(s + p)⊗t₁ᵤ pseudo-Jahn–Teller model with anharmonicity: fifth level of a sector

A level |s⟩ (σz = −1) and three degenerate levels |i⟩ (σz = +1) are mixed by three degenerate vibrations aᵢ. Their number of quanta, N = Σaᵢ†aᵢ, has no cut-off, and in units of one quantum
H = N + 0.5σz + 0.1N(N − 1) + 0.4Σᵢ(|s⟩⟨i| + |i⟩⟨s|)(aᵢ + aᵢ†).
Enclose the fifth-lowest eigenvalue E among the states that H connects to |s⟩ with no quanta.

Bounds are rounded outwards (lower ones down, upper ones up). Gaps come from the printed numbers.

Rotations and reflections leave one state for each N: (Σaᵢ†²)ʲ on the starting state for N = 2j, and Σaᵢ†|i⟩⟨s| on that for N = 2j+1. Raising an |s⟩ state gives Σaᵢaᵢ† = N + 3 as the squared norm, and lowering it gives N. In this chain d(n) = ⟨n|H|n⟩ and β(n) = ⟨n−1|H|n⟩², counting sites from 0.
d(2j) = 2j − 0.5 + 0.1(2j)(2j−1) = 0.4j² + 1.8j − 0.5, β(2j) = 0.16(2j).
d(2j+1) = (2j+1) + 0.5 + 0.1(2j+1)(2j) = 0.4j² + 2.2j + 1.5, β(2j+1) = 0.16(2j+3).
Thus d = −0.5, 1.5, 1.7, 4.1, 4.7, 7.5, 8.5, 11.7, … and β = 0, 0.48, 0.32, 0.8, 0.64, 1.12, 0.96, 1.44, ….

For any weight q > 0, a link can lower the energy by at most qψ(n)² + (β/q)ψ(n−1)², by a completed square. So H ≥ diag R, with R(n) = d(n) − q(n) − β(n+1)/q(n+1) and q(0) = 0. For the tail, q(2j) = 0.25(2j) and q(2j+1) = 0.25(2j+3) give
R(2j) = 0.4j² + 1.8j − 0.5 − 0.25(2j) − 0.64 = 0.4j² + 1.3j − 1.14,
R(2j+1) = 0.4j² + 2.2j + 1.5 − 0.25(2j+3) − 0.64 = 0.4j² + 1.7j + 0.11.
Beyond site 7, R(n) ≥ R(8) = 10.46 ≥ x = 5.063, so there the pivots of H − x, eliminated inwards by p(n) = d(n) − x − β(n+1)/p(n+1), are at least q(n). From q(8) = 2, rounding down:
p(7): 6.637 − 1.28/2 → 5.997
p(6): 3.437 − 1.44/5.997 → 3.196
p(5): 2.437 − 0.96/3.196 → 2.136
p(4): −0.363 − 1.12/2.136 → −0.888
p(3): −0.963 + 0.64/0.888 → −0.243
p(2): −3.363 + 0.8/0.243 → −0.071
p(1): −3.563 + 0.32/0.071 → 0.944
p(0): −5.563 − 0.48/0.944 → −6.072
With four negative pivots, Sylvester's law of inertia allows at most four levels below x, so E ≥ 5.063.

Cutting the chain after site 7 can only raise each level (Ritz). At x = 5.065, rounding up:
p(7): 6.635 → 6.635
p(6): 3.435 − 1.44/6.635 → 3.218
p(5): 2.435 − 0.96/3.218 → 2.137
p(4): −0.365 − 1.12/2.137 → −0.889
p(3): −0.965 + 0.64/0.889 → −0.245
p(2): −3.365 + 0.8/0.245 → −0.099
p(1): −3.565 + 0.32/0.099 → −0.332
p(0): −5.565 + 0.48/0.332 → −4.119
Five are negative, so E < 5.065.

Likewise, with more digits and enough sites to converge, for levels 1 to 6:
level | uncoupled | lower | upper
1 | −0.5 | −0.7299 | −0.7298
2 | 1.5 | 1.0210 | 1.0211
3 | 1.7 | 2.0732 | 2.0733
4 | 4.1 | 3.6635 | 3.6636
5 | 4.7 | 5.0645 | 5.0646
6 | 7.5 | 7.1086 | 7.1087
Levels 2 and 3 stay at least 1.05 apart.

Levels 4 to 6 have the mean spacing D ≈ 1.72. Each row is a separate certificate, whose pivots keep more digits than the worked ones.
last site kept | lower (pivots) | upper (chain cut there) | gap/D | time
4 | 5.01 | 5.34 | 0.19 | 4 ms
5 | 5.028 | 5.091 | 0.037 | 4 ms
6 | 5.0603 | 5.0664 | 0.0035 | 20 ms
7 | 5.06440 | 5.06462 | 1.3e-4 | 5 ms
8 | 5.0645633 | 5.0645675 | 2.4e-6 | 4 ms
9 | 5.064566494 | 5.064566550 | 3.3e-8 | 3 ms

The uncertified eigenvector's largest weights are 47.5% on site 3, 38.5% on site 4 and 9.4% on site 5, with ⟨N⟩ ≈ 3.56 and ⟨σz⟩ ≈ 0.142.